Seven quantum particles joined as a network of 14 bonds: bounds from springs

Seven distinguishable particles of mass 1 move in the one-dimensional continuum at zero total momentum. They are bonded along 12, 13, 14, 15, 16, 17, 27, 36, 37, 45, 46, 56, 57, 67, and H = Σpᵢ²/2mᵢ + Σ_bonds v(r), with ħ = 1. Bound the ground-state energy E for v = ln r and v = r.

Bounds are rounded outwards (lower ones down, upper ones up), and the constants in their formulas in the safe direction. Percentages come from the printed numbers.

If the kinetic energy is at least Σap², with each p conjugate to its bond, then E is at least the sum of the lowest levels e(a) of ap² + v. The naive split divides each particle's 1/2m equally among its bonds. Any springs kr²/2 on the bonds give a split that wastes nothing: if their ground state has ⟨r²⟩ = (1/2)D on a bond, then a = kD²/2 and p = Σₗ⟨rₗ·r⟩pₗ/⟨r²⟩ (optimized Hall–Post). In the tables D, a and e are rounded down in turn, and sums count each bond of a row. For k = 1 the normal modes' z = ω² solve (z − 7)(z² − 9z + 17)(z³ − 12z² + 44z − 47) = 0, and are 1.89, 2.70, 4.25, 5.86, 6.30, 7, so Σω = ΣD ≈ 12.7.
bonds | naive a | D | a
12 | 1/12 + 1/4 = 1/3 | 1.02357 | 0.52384
13 | 1/12 + 1/6 = 1/4 | 0.90975 | 0.41382
14 | 1/12 + 1/6 = 1/4 | 0.91457 | 0.41821
15 | 1/12 + 1/8 = 5/24 | 0.84316 | 0.35545
16 | 1/12 + 1/10 = 11/60 | 0.79520 | 0.31617
17 | 1/12 + 1/10 = 11/60 | 0.79294 | 0.31437
27 | 1/4 + 1/10 = 7/20 | 1.03790 | 0.53861
36 | 1/6 + 1/10 = 4/15 | 0.93212 | 0.43442
37 | 1/6 + 1/10 = 4/15 | 0.93115 | 0.43352
45 | 1/6 + 1/8 = 7/24 | 0.95695 | 0.45787
46 | 1/6 + 1/10 = 4/15 | 0.93115 | 0.43352
56 | 1/8 + 1/10 = 9/40 | 0.86425 | 0.37346
57 | 1/8 + 1/10 = 9/40 | 0.88673 | 0.39314
67 | 1/10 + 1/10 = 1/5 | 0.83554 | 0.34906

For v = ln r, scaling gives e(a) ≥ −0.529838 + (ln a)/2. The best springs obey k ∝ 1/D, solved by iteration (0.07 s) and rounded.
bond | naive e | e at k = 1 | tuned k | D | a | e
12 | −1.0792 | −0.8532 | 0.69 | 1.20105 | 0.49766 | −0.8788
13 | −1.2230 | −0.9711 | 0.84 | 0.98682 | 0.40900 | −0.9769
14 | −1.2230 | −0.9658 | 0.84 | 0.99406 | 0.41502 | −0.9696
15 | −1.3142 | −1.0471 | 0.93 | 0.89166 | 0.36970 | −1.0274
16 | −1.3781 | −1.1056 | 1 | 0.83229 | 0.34635 | −1.0600
17 | −1.3781 | −1.1085 | 0.99 | 0.84032 | 0.34953 | −1.0555
27 | −1.0548 | −0.8393 | 0.68 | 1.22151 | 0.50730 | −0.8692
36 | −1.1908 | −0.9468 | 0.82 | 1.01125 | 0.41927 | −0.9645
37 | −1.1908 | −0.9478 | 0.82 | 1.01509 | 0.42246 | −0.9607
45 | −1.1460 | −0.9205 | 0.79 | 1.04981 | 0.43532 | −0.9457
46 | −1.1908 | −0.9478 | 0.82 | 1.01366 | 0.42127 | −0.9621
56 | −1.2757 | −1.0224 | 0.91 | 0.91455 | 0.38056 | −1.0129
57 | −1.2757 | −0.9967 | 0.88 | 0.94376 | 0.39190 | −0.9983
67 | −1.3346 | −1.0561 | 0.94 | 0.88149 | 0.36520 | −1.0335
Summing over bonds gives E ≥ −17.2548 (naive), −13.7287 (k = 1) and −13.7151 (tuned k). Parabolas α + 5.8 kr²/2 that touch v lie above it, so envelope theory gives Σα + (1/2)Σω ≤ −18.1534 + 5.8152 × √5.8, and E ≤ −4.1485. A Gaussian with variances sD has ⟨H⟩ ≤ 1.4538/s + 7 ln s − 9.0390, so E ≤ −13.0410 at s = 0.208. Write it as exp(−ρ²/4s). Any function of this hyperradius ρ sees at most −0.96920∇² + 14 ln ρ − 20.350 in 6 dimensions, the operator that reproduces those terms, so E ≤ −13.2211.
Thus −13.7151 ≤ E ≤ −13.2211. Relative to ⟨T⟩ = 7, the three splits fall short by 58%, 7.3% and 7.1%, and the envelope misses by 130%. Tuning the springs closes 3% of the gap left at k = 1.

For v = r, scaling gives e(a) ≥ 1.01879 a^(1/3). The best springs obey k ∝ 1/√D, solved by iteration (0.06 s) and rounded.
bond | naive e | e at k = 1 | tuned k | D | a | e
12 | 0.706 | 0.82126 | 0.86 | 1.09142 | 0.51221 | 0.81514
13 | 0.641 | 0.75919 | 0.93 | 0.94134 | 0.41204 | 0.75810
14 | 0.641 | 0.76187 | 0.92 | 0.94963 | 0.41482 | 0.75980
15 | 0.603 | 0.72167 | 0.97 | 0.86438 | 0.36236 | 0.72632
16 | 0.578 | 0.69405 | 1 | 0.81129 | 0.32909 | 0.70337
17 | 0.578 | 0.69273 | 1 | 0.81288 | 0.33038 | 0.70429
27 | 0.717 | 0.82891 | 0.86 | 1.10732 | 0.52724 | 0.82303
36 | 0.655 | 0.77159 | 0.92 | 0.96484 | 0.42822 | 0.76790
37 | 0.655 | 0.77105 | 0.92 | 0.96571 | 0.42899 | 0.76836
45 | 0.675 | 0.78523 | 0.9 | 0.99749 | 0.44774 | 0.77939
46 | 0.655 | 0.77105 | 0.92 | 0.96641 | 0.42961 | 0.76873
56 | 0.619 | 0.73366 | 0.96 | 0.88627 | 0.37702 | 0.73599
57 | 0.619 | 0.74633 | 0.94 | 0.91214 | 0.39103 | 0.74499
67 | 0.595 | 0.71732 | 0.97 | 0.85565 | 0.35508 | 0.72142
Summing over bonds gives E ≥ 8.937 (naive), 10.57591 (k = 1) and 10.57683 (tuned k). Parabolas α + 1.82 kr²/2 that touch v lie above it, so envelope theory gives Σα + (1/2)Σω ≤ 4.129 + 6.102 × √1.82, and E ≤ 12.362. A Gaussian with variances sD has ⟨H⟩ ≤ 1.5255/s + 10.806 √s, so E ≤ 10.634 at s = 0.43. Functions of its hyperradius see at most −1.0170∇² + 4.5984 ρ in 6 dimensions, so E ≤ 10.616.
Thus 10.57683 ≤ E ≤ 10.616. Relative to the best upper bound, the three splits fall short by 16%, 0.38% and 0.37%, and the envelope misses by 16%. Tuning the springs closes 2% of the gap left at k = 1.